Replacing an exponential by a rational function for an exponential well in three dimensions

(a) A particle in three dimensions has H = −∇² + V with V = −1/r − 6e^(−r) (ħ²/2m = 1). E₀ is its lowest energy with angular momentum ℓ = 1. Enclose E₀ using only rational arithmetic for the lower bound.
(b) As in (a), with V = −2/r − 6e^(−r).

Bounds are rounded outwards (lower ones down, upper ones up). Gaps and percentages come from the rounded numbers as printed.

(a) Writing ψ = rYf(r), with Y a spherical harmonic, makes f a radial function in 5 dimensions, with ∇²f = f″ + 4f′/r and weight r⁴.

For real W(r), integrating ‖f′ + Wf‖² by parts gives H = A†A + U, with A = d/dr + W and U = V + div W − W², where div W = W′ + 4W/r (it is enough to treat f that vanish near r = 0). As A†A ≥ 0, E₀ ≥ inf U, and a number lies under U if the difference can be written with no negative term. Cutting the series of e^r makes the well deeper, so V may be replaced by a rational function under it.

With V ≥ −1/r − 6/(1 + r) and W = 1,
  div W − W² = −(r − 4)/r
  r(r + 1)(U + 8/5) = 3r²/5 − 12r/5 + 3 = (3/5)(r − 2)² + 3/5 ≥ 0
so E₀ ≥ −8/5 = −1.6.

With V ≥ −1/r − 6/(1 + r + r²/2) and W = 5/6,
  div W − W² = −5(5r − 24)/(36r)
  r(r² + 2r + 2)(U + 5/6) = 5r³/36 + 47r²/18 − 127r/18 + 14/3 = (r − 1)²(5r/36 + 8/9) + 2(r − 65/48)² + 127/1152 ≥ 0
so E₀ ≥ −5/6 > −0.834.

With V ≥ −1/r − 6/(1 + r + r²/2 + r³/6) and W = 5/6,
  div W − W² = −5(5r − 24)/(36r)
  r(r³ + 3r² + 6r + 6)(U + 25/36) = 7r³/3 + 7r² − 22r + 14 = (r − 1)²(7r/3 + 551/48) + (3/16)(r − 11/3)² ≥ 0
so E₀ ≥ −25/36 > −0.695.

Upper bound. With the true V, f = e^(−ar) has ⟨H⟩ = a² − a/2 − 6(2a/(2a + 1))⁵, least near a = 0.904. For a = 5/6, E₀ ≤ 25/36 − 5/12 − 6(5/8)⁵ < −0.294.

So −0.695 ≤ E₀ ≤ −0.294, a gap of 49% of the kinetic energy (0.812). Numerically (uncertified) E₀ ≈ −0.3016. On the same scale the lower bounds −1.600, −0.834 and −0.695 miss it by 160%, 66% and 48%, and the upper by 0.94%.

(b) With V ≥ −2/r − 6/(1 + r) and W = 1,
  div W − W² = −(r − 4)/r
  r(r + 1)(U + 17/8) = 9r²/8 − 23r/8 + 2 = (9/8)(r − 4/3)² + r/8 ≥ 0
so E₀ ≥ −17/8 = −2.125.

With V ≥ −2/r − 6/(1 + r + r²/2) and W = 9/8,
  div W − W² = −9(9r − 32)/(64r)
  r(r² + 2r + 2)(U + 81/64) = 5r²/2 − 7r + 5 = (5/2)(r − 7/5)² + 1/10 ≥ 0
so E₀ ≥ −81/64 > −1.266.

With V ≥ −2/r − 6/(1 + r + r²/2 + r³/6) and W = 21/20,
  div W − W² = −21(21r − 80)/(400r)
  r(r³ + 3r² + 6r + 6)(U + 7/6) = 77r⁴/1200 + 957r³/400 + 1397r²/200 − 4483r/200 + 66/5 = r(r − 1)²(77r/1200 + 121/48) + (957/80)(r − 21/20)² + 89r/480 + 363/32000 ≥ 0
so E₀ ≥ −7/6 > −1.167.

Upper bound. With the true V, f = e^(−ar) has ⟨H⟩ = a² − a − 6(2a/(2a + 1))⁵, least near a = 1.15. For a = 6/5, E₀ ≤ 36/25 − 6/5 − 6(12/17)⁵ < −0.811.

So −1.167 ≤ E₀ ≤ −0.811, a gap of 27% of the kinetic energy (1.34). Numerically (uncertified) E₀ ≈ −0.8177. On the same scale the lower bounds −2.125, −1.266 and −1.167 miss it by 98%, 33% and 26%, and the upper by 0.50%.